Weighted clusters for a compass-type model on the diamond-decorated square lattice, K = (−1, −1)

Spins 1/2 with Pauli matrices σ = (X, Y, Z) sit on the infinite square lattice with every bond replaced by a bonded pair of sites, each joined to both its ends. Its 2D cell has five sites (A, B1 to B4), and B3(0,1) is B3 shifted by (0,1) cells. Each cell's ten bonds form two symmetry classes:
class 1, K₁ = −1: x-bonds A–B3, A–B3(0,1), A–B4, A–B4(0,1); y-bonds A–B1, A–B1(1,0), A–B2, A–B2(1,0) (making a connected net)
class 2, K₂ = −1: x-bond B1–B2; y-bond B3–B4 (making dimers)
H = Σ K σᵞᵢσᵞⱼ counts each bond once. Here γ is the bond's own axis. Bound the ground-state energy per site, e.

Bounds are rounded outwards (lower ones down, upper ones up). Gaps and percentages come from the printed numbers.

Let k₁, k₂ be the means of ⟨σᵞσᵞ⟩ over each class. Then e = −1.6 k₁ − 0.4 k₂. A symmetry that permutes the bonds' axes permutes X, Y and Z with them, by a rotation that includes time reversal if the permutation is odd. A site's half of its bonds splits by axis into anticommuting sums, with norms (2, 2) at A and (0.5, 1) at B1. Their squares add, so e ≥ −(1/5)√(2² + 2²) − (4/5)√(0.5² + 1²) ≥ −1.4602.

Any state bounds e from above. These repeat a unit along the given cell vectors, perhaps with commuting or disjoint gates on top, so that interval arithmetic can evaluate them on the infinite lattice.
optimized unit | repeated by | e ≤
five unentangled spins | (1,0) (0,1) | −1.1313
five spins with 10 commuting gates exp(−iθSᶻSᶻ), one a bond, in local axes | (1,0) (0,1) | −1.2 + 10⁻⁶
one 15-site cluster | (1,0) (0,3) | −1.2142
one 15-site cluster joined by three 4-site gates | (1,0) (0,3) | −1.2228

For Anderson's cluster bound, spread one cell's total couplings, −8 for k₁ and −2 for k₂, over the matching terms in a cluster, to make an operator W. Averaged over its symmetry copies, ⟨W⟩ = 5e in the ground state, so e ≥ λ/5 for its lowest eigenvalue λ. The weights can be tuned, and other terms added with weights that cancel over equivalent places, since neither changes that average. These are six of 47 clusters tried with tuned weights, each the best trade-off of bound and simplicity in its size range, except IV, picked as a weaker contrast:
I, a triangle with two of its seven neighbours: A, B1, B2, A(−1,0), B3
II, a triangle with four of its seven neighbours: A, B1, B2, B3, B4, B3(0,1), B4(0,1)
III, A with its eight neighbours: A, B1, B2, B3, B4, B1(1,0), B2(1,0), B3(0,1), B4(0,1)
IV, a class-2 bond with its two neighbours and six further sites: B1, B2, A, A(−1,0), B1(1,0), B1(−1,0), B2(1,0), B2(−1,0), A(1,0), A(−2,0)
V, a triangle with its seven neighbours and one further site: A, B1, B2, A(−1,0), B3, B4, B3(0,1), B4(0,1), B1(1,0), B2(1,0), A(0,−1)
VI, A with its eight neighbours and four further sites: A, B1, B2, B3, B4, B1(1,0), B2(1,0), B3(0,1), B4(0,1), A(1,0), A(−1,0), A(0,1), A(0,−1)

The table has certified lower bounds on e, with the number of free weights in brackets. The gap is from a row's best bound to the best trial state's energy, relative to that energy's magnitude, 1.2228.
cluster | sites | bonds by class | equal weights | tuned weights | added pair terms | added four-site terms | gap | seconds
I | 5 | 5+1 | −1.4257 | −1.3490 (4) | −1.3490 (14) | −1.3490 (23) | 10% | 0.1
II | 7 | 6+3 | −1.3558 | −1.3063 (2) | −1.3063 (8) | −1.2777 (34) | 4.5% | 0.5
III | 9 | 8+4 | −1.2673 | none free | none free | none free | 3.6% | 0.2
IV | 10 | 12+3 | −1.6493 | −1.6493 (3) | −1.6493 (15) | not run | 35% | 0.3
V | 11 | 12+4 | −1.3793 | −1.2627 (3) | −1.2627 (22) | not run | 3.3% | 1
VI | 13 | 16+4 | −1.4287 | −1.2626 (1) | −1.2626 (3) | not run | 3.3% | 4
On VI, tuned weights close 81% of the gap from −1.4287 and added pair terms none. The 9 sites of III beat the 10 of IV by 0.382.

Number the sites of V from 1 to 11. Each row's terms share its weight evenly.
for | terms | equal weight | mean in a ground state of that W | tuned weight
k₁ | 1–2, 1–3, 1–5, 1–6 | −8/3 | 0.670 | −4
k₁ | 1–7, 1–8, 1–9, 1–10 | −8/3 | 0.639 | −3.7
k₁ | 2–4, 3–4, 5–11, 6–11 | −8/3 | 0.966 | −0.3
k₂ | 2–3, 5–6 | −1 | 0.246 | −1.1
k₂ | 7–8, 9–10 | −1 | 0.582 | −0.9
Equal weights let k₁ be 0.639 on 1–7 but 0.966 on the equivalent 2–4. Tuning gives these two terms the weights −0.93 and −0.075, and both means become 0.654 in a mixture of the tuned W's lowest states. With these rounded weights, interval Cholesky factorization proves W ≥ −6.3138, so e ≥ −1.2628. The table's −1.2627 comes from a separate certificate, with the weights tuned to seven decimals.

The best lower bound is the table's entry for VI with tuned weights, whose certificate isn't printed. So −1.2626 ≤ e ≤ −1.2228, which is 0.0915 to 0.1313 below the unentangled state's −1.1313. Diagonalizing 10 sites with periods (1,1) (1,−1) gives an uncertified −1.2672, which the lower bound rules out for the infinite lattice.
uncertified mean | optimum of cluster VI | best trial state | difference × coefficient in e
k₁ | 0.6544 | 0.6567 | −0.0037
k₂ | 0.5389 | 0.4305 | 0.0434
The last column adds up to 0.0397, which differs from cluster VI's gap of 0.0398 owing to rounding.

Retuning cluster V, without added terms, at other values of K₂ gives these bounds, beside its uncertified means:
K₂ | e ≥ | k₁ | k₂
−1.75 | −1.4450 | 0.61 | 0.66
−1.5 | −1.3804 | 0.63 | 0.63
−1.25 | −1.3193 | 0.64 | 0.59
−0.75 | −1.2121 | 0.67 | 0.47
−0.5 | −1.1704 | 0.69 | 0.36
0 | −1.1314 | 0.71 | 0.00
Used as a trial state at another K₂, the original ground state has energy e + (0.4 k₂)(K₂ + 1), which can't be below that row's bound. Since e ≤ −1.2228, K₂ = −0.5 gives k₂ ≥ (−1.1704 + 1.2228)/0.2 ≥ 0.262 and K₂ = −1.75 gives k₂ ≤ (−1.4450 + 1.2228)/(−0.3) ≤ 0.741.